Entropy of a four-colour plaquette model on the square lattice

Each site of the infinite square lattice has one of the colours a, b, c, d. Counting the distinct colours in it, each 2×2 block has Boltzmann weight 1 with three colours or four colours; and is otherwise forbidden. Bound κ = lim Z^(1/N), where Z sums these weights on a rectangle of N sites with free boundaries. The entropy per site is ln κ.

Bounds are rounded outwards (lower ones down, upper ones up). Gaps and percentages come from the printed numbers.

Let λₙ and μₙ be the growth factors of Z per row on an open strip and on a cylinder, with rows of n sites. Building Z column by column instead uses a matrix S that is symmetric, because the weights are mirror symmetric. Rayleigh's principle for S, with half of a strip as trial vector, gives κ^(n−m) ≥ λₙ/λₘ for odd m < n, and tr Sⁿ gives κⁿ ≤ μₙ for even n (Calkin–Wilf).

Each growth factor is the top eigenvalue of a transfer matrix T. Rows equivalent under spatial symmetry or any permutation of the states form one class. Entry (i, j) sums the weights of all rows of class j that can follow one of class i. Rows that are forbidden, or that nothing can follow, are left out.

Strip of 1, on a alone: λ₁ = 4.
Strip of 2, on aa, ab: T = [0 6; 2 10], so λ₂ = 5 + √37 ≈ 11.083. Closing it changes nothing, so μ₂ = λ₂.
Strip of 3, on aaa, aab, aba, abc: T = [0 0 6 6; 0 4 6 10; 2 12 10 16; 1 10 8 17] maps (4, 6, 11, 10) to (126, 190, 350, 322), so 126/4 ≤ λ₃ ≤ 322/10. Numerically, λ₃ ≈ 31.980.
Cylinder of 3, on aaa, aab, abc: T = [0 0 6; 0 8 8; 1 12 14] has the characteristic factor x³ − 22x² + 10x + 48, so μ₃ ≈ 21.429.
Strip of 4, on aaaa, aaab, aaba, aabb, aabc, abab, abac, abba, abbc, abca, abcd: T = [0 0 0 0 0 6 12 0 0 6 0; 0 0 4 0 4 6 16 0 0 6 4; 0 4 4 0 4 6 20 4 8 8 6; 0 0 0 0 0 2 12 2 6 4 6; 0 2 2 0 6 4 18 3 7 8 10; 2 12 12 2 16 10 32 6 12 12 12; 1 8 10 3 18 8 30 5 10 14 13; 0 0 8 2 12 6 20 0 0 8 8; 0 0 8 3 14 6 20 0 0 9 8; 1 6 8 2 16 6 28 4 9 14 14; 0 4 6 3 20 6 26 4 8 14 17] maps (10, 15, 22, 12, 21, 41, 39, 22, 23, 36, 36) to (930, 1402, 2034, 1092, 1941, 3754, 3574, 2054, 2144, 3277, 3296), so 1092/12 ≤ λ₄ ≤ 1402/15. Numerically, λ₄ ≈ 91.842.
Cylinder of 4, on aaaa, aaab, aabb, aabc, abab, abac, abcd: T = [0 0 0 0 6 12 0; 0 4 0 8 6 16 2; 0 0 2 8 2 12 4; 0 4 2 17 4 16 8; 2 24 4 32 10 32 8; 1 16 6 32 8 27 10; 0 4 4 32 4 20 17] maps (14, 23, 17, 29, 59, 53, 44) to (990, 1614, 1196, 2055, 4214, 3755, 3132), so 1614/23 ≤ μ₄ ≤ 4214/59. Numerically, μ₄ ≈ 70.909.

Each eigenvalue lies between a Rayleigh quotient and the largest ratio (Tv)ᵢ/vᵢ of a positive vector (Collatz–Wielandt), and what follows uses those enclosures unrounded, or the exact values. The table takes the best m, and gives the least gap so far in ln κ over the entropy, Δ ≈ 1.06 per site. The time at n = 5 includes finding μ₅.
n | m | κ ≥ | κ ≤ | gap/Δ | time
2 | 1 | 2.7706 | 3.3291 | 17% | <0.01 s
3 | 1 | 2.8275 | – | 15% | <0.01 s
4 | 3 | 2.8718 | 2.9019 | 0.98% | 0.01 s
5 | 3 | 2.8726 | – | 0.96% | 0.03 s
6 | 5 | 2.8733 | 2.8763 | 0.098% | 0.1 s
7 | 5 | 2.8733 | – | 0.098% | 0.1 s
8 | 7 | 2.87332 | 2.87370 | 0.012% | 2 s
9 | 7 | 2.87332 | – | 0.012% | 2 s

Parity matters here: λ₃/λ₂ = 2.886 exceeds κ and μ₃^(1/3) = 2.778 is below κ.

Altogether 2.87332 ≤ κ ≤ 2.87370, so 1.05546 ≤ ln κ ≤ 1.05561. Averaging each interaction independently, like Pauling, gives κ ≈ 4 × 21/32 = 2.6250, whose logarithm lies 8.5% of Δ below the lower bound.